Local energies of the spin-1 Ising chain with single-ion anisotropy, a field along x and a field along z

Each site n ∈ ℤ has a spin Sₙ of length 1 (ħ = 1), and

H = Σₙ [−SᶻₙSᶻₙ₊₁ + 2 (Sᶻₙ)² − 2 Sˣₙ − Sᶻₙ].

Bound the ground-state energy per site, e, by Barta's inequality with Jastrow functions.

Bounds are rounded outwards (lower ones down, upper ones and ⟨H⟩ up), but values after ≈ are rounded to the nearest. Gaps come from the printed bounds.

No off-diagonal element in the z basis is positive. The ground state is then nonnegative, so for any ψ > 0, e is an average of the local energy Hψ/ψ per site over configurations, and at least its minimum. For spins of length s and z component m, put ψ = φ Π √binomial(2s, s + m). A step from m to m ± 1 then contributes s ∓ m in place of a square root. In patterns, +, 0 and − are m = 1, 0 and −1.

For φ = 1 the local energy is −2 on the repeated pattern +, 0 on −, −1.5 on +0, 1 on +−, −5/3 on ++0 and −1.75 on +++0, and a search of all patterns finds nothing lower than −2.

For φ = Πₙ u^(Sᶻₙ) v^((Sᶻₙ)²), lowering Sᶻₙ multiplies φ by u⁻¹ v^(−2Sᶻₙ + 1) (with the values before the move).

pattern | local energy | at u = 16/11, v = 4/5
+ | −2u⁻¹v⁻¹ | −1.71875
0 | −u⁻¹v − uv | −1.7136
− | 2 − 2uv⁻¹ | −1.6364
+0 | 0.5 − u⁻¹v⁻¹ − 0.5(u⁻¹v + uv) | −1.2162

Each piece of the local energy depends on at most two consecutive spins, so a configuration is a path through overlapping words, and the lowest is a cycle. The table shows a few, including the lowest from a search of them all, the pattern +, so e ≥ −1.71875. In units of 1/1760, the pieces that depend on a word's last spin and on none later add up to −3025 on ++, −3016 on +0, 640 on +−, −1265 on 0+, −3016 on 00, −1120 on 0−, 495 on −+, −3016 on −0, −2880 on −−. Each is at least −3025.

For φ = Πₙ u^(Sᶻₙ) v^((Sᶻₙ)²) w^(SᶻₙSᶻₙ₊₁), lowering Sᶻₙ multiplies φ by u⁻¹ v^(−2Sᶻₙ + 1) w^(−Sᶻₙ₋₁ − Sᶻₙ₊₁).

pattern | local energy | at u = 7/5, v = 11/16, w = 6/5
+ | −2u⁻¹v⁻¹w⁻² | −1.4430
0 | −u⁻¹v − uv | −1.4536
− | 2 − 2uv⁻¹w⁻² | −0.8283
+0 | 0.5 − u⁻¹v⁻¹ − 0.5(u⁻¹vw⁻² + uvw²) | −1.4025
+− | 3 − u⁻¹v⁻¹w² − uv⁻¹w² | −1.4285

With words of three spins, the search finds no cycle below the pattern 0, so e ≥ −407/280 ≈ −1.4536.

A matrix-product state of bond dimension 8 gives e ≤ −1.39298. Each row below optimizes one factor for every product of z components of its type. The factors printed above were simplified, so a row of the same type can do better. A gap is the distance to −1.39298 as a fraction of that bound's depth below the infinite-temperature energy of 4/3.

products | factors | e ≥ | gap | some lowest patterns | ⟨H⟩ in ψ | time
one site | 2 | −1.710 | 12% | +, 0, − | −1.342 | 0.01 s
pairs, distance ≤ 1 | 3 | −1.448 | 2.0% | +, 0, +− | −1.3905 | 0.01 s
pairs, distance ≤ 2 | 4 | −1.431 | 1.4% | +, 0, ++− | −1.3841 | 0.02 s
pairs, distance ≤ 3 | 5 | −1.429 | 1.3% | +, 0, +++− | −1.3872 | 0.04 s
pairs, distance ≤ 4 | 6 | −1.429 | 1.3% | +, 0, ++++− | not computed | 0.2 s
degree ≤ 4, distance ≤ 2 | 14 | −1.3949 | 0.070% | +, 0, ++0 | −1.39297 | 0.07 s
degree ≤ 4, distance ≤ 3 | 27 | −1.39330 | 0.012% | +, 0, +0 | −1.39298 | 0.5 s

So local energies and that state give −1.39330 ≤ e ≤ −1.39298. The lower bound comes from the optimized factors of the row “degree ≤ 4, distance ≤ 3”, by a separate certificate that is not printed. For comparison, locally translation-invariant density matrices on four spins give e ≥ −1.39324 (0.1 s), a gap of 0.00026, which is 1.2 times narrower than the 0.00032 of local energies. Altogether, with those density matrices, −1.39324 ≤ e ≤ −1.39298.